9 + 1 unequal charges on the sphere S² with the Coulomb repulsion 1/r

10 classical particles lie on the unit sphere in ℝ³: 9 of kind A with charge q = 1 and 1 of kind B with charge q = 4. A pair at chord distance r has the energy qq′ times 1/r. Enclose the lowest total energy E₀.

Bounds are rounded outwards (lower ones down, upper ones up). Unless stated otherwise, gaps come from the printed bounds, and shares of the gap are rounded so that they add up.

With t = x·y = 1 − r²/2, two unit charges have f(t) = 1/(2 − 2t)^(1/2). The zonal polynomials of S² are P₁ = t, P₂ = (3t² − 1)/2, P₃ = (5t³ − 3t)/2, P₄ = (35t⁴ − 30t² + 3)/8, … By the addition theorem, Σ_ij z_i z_j P_k(t_ij) ≥ 0 for any weights z.

First take z = q. Then any h = Σ c_k P_k ≤ f with c₁, c₂, … ≥ 0 gives E₀ ≥ [169c₀ − 25h(1)]/2, as Σq = 13 and Σq² = 25. That is the Delsarte–Yudin problem for M = 169/25 ≈ 6.76 equal particles. If their low multipoles vanished, a particle's partners would have Σ t^j = M⟨t^j⟩ − 1, with the uniform average ⟨t^j⟩, that is −1, 1.2533, −1, 0.352, … The best h of degree m touches f at the nodes t of their Gauss or Radau rule, with weights w, and proves 12.5 Σ w f. The table uses the unrounded t and w.
m | t (w) | f(t) | lower bound
1 | −0.174 (5.76) | 0.6527 | 46.99
2 | −1 (1.24), 0.053 (4.52) | 0.5000, 0.7267 | 48.80
3 | −0.835 (1.73), 0.110 (4.03) | 0.5221, 0.7495 | 49.04

A single h touches f at the same t for all pairs, whatever their charges. Instead give pairs of the kinds a and b their own h_ab = c_ab + Σ G_k[a, b] P_k ≤ f. If the matrices G_k are positive semidefinite, each multipole term T_k = ½ Σ_ij q_i q_j G_k[a_i, a_j] P_k(t_ij) is nonnegative, and E is a constant plus Σ_pairs qq′(f − h_ab) + Σ T_k. A certificate of degree 4, checked in interval arithmetic, is
h_AA = 0.83552 + 0.5362 P₁ + 0.295 P₂ + 0.1301 P₃ + 0.0357 P₄
h_AB = 0.76252 + 0.3564 P₁ + 0.1029 P₂ + 0.0022 P₃ − 0.0106 P₄
The lone B has no pair of its own, and G_k[B, B] = 0.2369, 0.0359, 0.0001, 0.0032. The G_k pass an exact positivity test, with determinants 4.8×10⁻⁶, 2.1×10⁻⁶, 8.2×10⁻⁶, 1.9×10⁻⁶. The constant is qq′c_ab for each pair, less ½q² Σ_k G_k[a, a] for each particle:
E₀ ≥ 36 × 0.83552 + 36 × 0.76252 − 4.5 × 0.997 − 8 × 0.2761 = 50.83414.

Semidefinite programs give the best certificates. The middle columns are the dual optimum's nearest shell with at least 0.05 partners, as t (partners), and are uncertified.
degree | A around A | A around B | lower bound | seconds
1 | −0.019 (8) | −0.306 (9) | 47.48 | 0.06
2 | 0.274 (6.22) | −0.181 (7.46) | 49.73 | 0.07
4 | 0.462 (4.06) | −0.004 (5.64) | 50.8359 | 0.1
5 | 0.462 (4.06) | −0.004 (5.64) | 50.8359 | 0.2
9 | 0.463 (4.03) | −0.003 (5.62) | 50.8383 | 0.3
16 | 0.462 (4.03) | −0.0002 (5.61) | 50.8387 | 0.6

The best of 800 numerical descents (point group C3v) has its nearest pairs in these ranges (up to four in a row).
pairs | t (partners) | energy of all such pairs
A around A | 0.52 to 0.49 (2.67), 0.39 (1.33), −0.34 (1.33), −0.47 to −0.49 (2) | 27.83040
A around B | 0.07 (3), −0.13 (3), −0.82 (3) | 23.05521
So 50.8387 ≤ E₀ ≤ 50.8857. Relative to the correlation energy (the 21.11 saved over random positions), the gap is 8.7% with a single h of degree 3, and with matrices 16% at degree 1, 5.5% at 2, 0.24% at 4, 0.24% at 5, 0.22% at 9 and 0.22% at 16.

From unrounded values, the last gap comes from T₃ (36%), f − h on AA pairs (19%), T₈ (18%), f − h on AB pairs (16%) and other terms, each no larger (11% in all). In the degree-16 certificate, the top eigenvectors of G₁, G₂, …, times the charges, weight a B 2.65, 1.39, 0.1, −1.22 times as much as an A, against the charge ratio 4.